The hyperfine ground state of a copper complex with 9 nuclei

A spin 1/2, S₁, has H = Σ A S₁·I (model values, MHz) with 1 × ⁶³Cu (I = 3/2, A = 30), 2 × ³¹P (I = 1/2, A = 24), 4 × ³¹P (I = 1/2, A = 6) and 2 × ³¹P (I = 1/2, A = 3). Bound the lowest energy E₀.

Bounds are rounded outwards (lower ones down, upper ones up), term by term in the sums for δ. Errors come from the printed bounds.

E₀ is at least the sum of the minima of H's parts, and for spins a ≤ b a dot product lies between −a(b+1) and ab. Nucleus by nucleus, E₀ ≥ −30×(1/2)×(3/2 + 1) − 2×24×(1/2)×(1/2 + 1) − 4×6×(1/2)×(1/2 + 1) − 2×3×(1/2)×(1/2 + 1) = −96.

Call the groups' total spins S₂ to S₅. A star of bonds has no sign problem, so by Perron–Frobenius the ground state has each at its largest size, K = 3/2 for S₂, 2×1/2 = 1 for S₃, 4×1/2 = 2 for S₄ and 2×1/2 = 1 for S₅. Lieb–Mattis gives its total spin, S = |3/2 + 1 + 2 + 1 − 1/2| = 5. The collinear state gives E₀ ≤ −(1/2)×(30×3/2 + 24×1 + 6×2 + 3×1) = −42, and group by group E₀ ≥ −30×(1/2)×(3/2 + 1) − 24×(1/2)×(1 + 1) − 6×(1/2)×(2 + 1) − 3×(1/2)×(1 + 1) = −73.5.

Slice the couplings into nested layers, each with one coupling to a sum of spins S(…):
  6 S₁·S₂ ≥ −6×(1/2)×(3/2 + 1) = −7.5
  18 S₁·S(2,3) ≥ −18×(1/2)×(5/2 + 1) = −31.5
  3 S₁·S(2,3,4) ≥ −3×(1/2)×(9/2 + 1) = −8.25
  3 S₁·S(2,3,4,5) ≥ −3×(1/2)×(11/2 + 1) = −9.75
So E₀ ≥ −57.

For spin 1/2 and A > 0 the ground state has every group up and the central spin down, mixed with single flip-flops. Its energy is −ΣAK/2 − δ, where the secular equation reads δ = Σ A²K/(2ΣAK + 2δ − A). Here 2ΣAK = 168 and A²K = 30²×3/2 = 1350, 24²×1 = 576, 6²×2 = 72, 3²×1 = 9. The right side falls with δ, so upper and lower bounds alternate, starting from half the largest A:
  δ ≤ 15 gives δ ≥ 1350/168 + 576/174 + 72/192 + 9/195 ≥ 8.03 + 3.31 + 0.37 + 0.04 = 11.75
  δ ≥ 11.75 gives δ ≤ 1350/161.5 + 576/167.5 + 72/185.5 + 9/188.5 ≤ 8.36 + 3.44 + 0.39 + 0.05 = 12.24
  δ ≤ 12.24 gives δ ≥ 1350/162.48 + 576/168.48 + 72/186.48 + 9/189.48 ≥ 8.308 + 3.418 + 0.386 + 0.047 = 12.159
  δ ≥ 12.159 gives δ ≤ 1350/162.318 + 576/168.318 + 72/186.318 + 9/189.318 ≤ 8.318 + 3.423 + 0.387 + 0.048 = 12.176
So E₀ ≥ −(168/4 + 12.176) = −54.176, and E₀ ≤ −54.159.

From above, couple spins of sizes a and b to c (a ⊗ b → c), step by step. In a coupled state Sᵢ acts as gᵢS(X) (projection theorem), with g = 1 at first. Joining X to Y adds the energy G times the product S(X)·S(Y), where G = Σ A gᵢgⱼ over the bonds between them:
  Align S(2,3) to 5/2: g = 2/5 for spin 1 and 3/5 for spin 3/2.
  Align S(4,5) to 3: g = 1/3 for spin 1 and 2/3 for spin 2.
  S₁ with S(2,3), 1/2 ⊗ 5/2 → 2: product (6 − 0.75 − 8.75)/2 = −1.75, G = 30×(3/5) + 24×(2/5) = 27.6, energy −48.3; g scales by (0.75 − 1.75)/6 = −1/6 and 7/6.
  S(1,2,3) with S(4,5), 2 ⊗ 3 → 5: product (30 − 6 − 12)/2 = 6, G = 6×(−1/6)×(2/3) + 3×(−1/6)×(1/3) = −5/6, energy −5.
So E₀ ≤ −48.3 − 5 = −53.3, with S = 5.

Diagonalizing 5 states certifies −54.1713 ≤ E₀ ≤ −54.1712 MHz. Measured from the upper end, and relative to the 12.1712 that it gains below the collinear state, the errors are 344% for nuclei, 159% for groups, 23% for layers, 0.039% for δ's lower bound on E₀ and 7.2% for the coupled state. At total Sᶻ = 5, ⟨Sᶻ⟩ ≈ −0.371 for S₁, 1.411 for S₂, 0.965 for S₃, 1.996 for S₄ and 1.000 for S₅, which add up to it apart from rounding.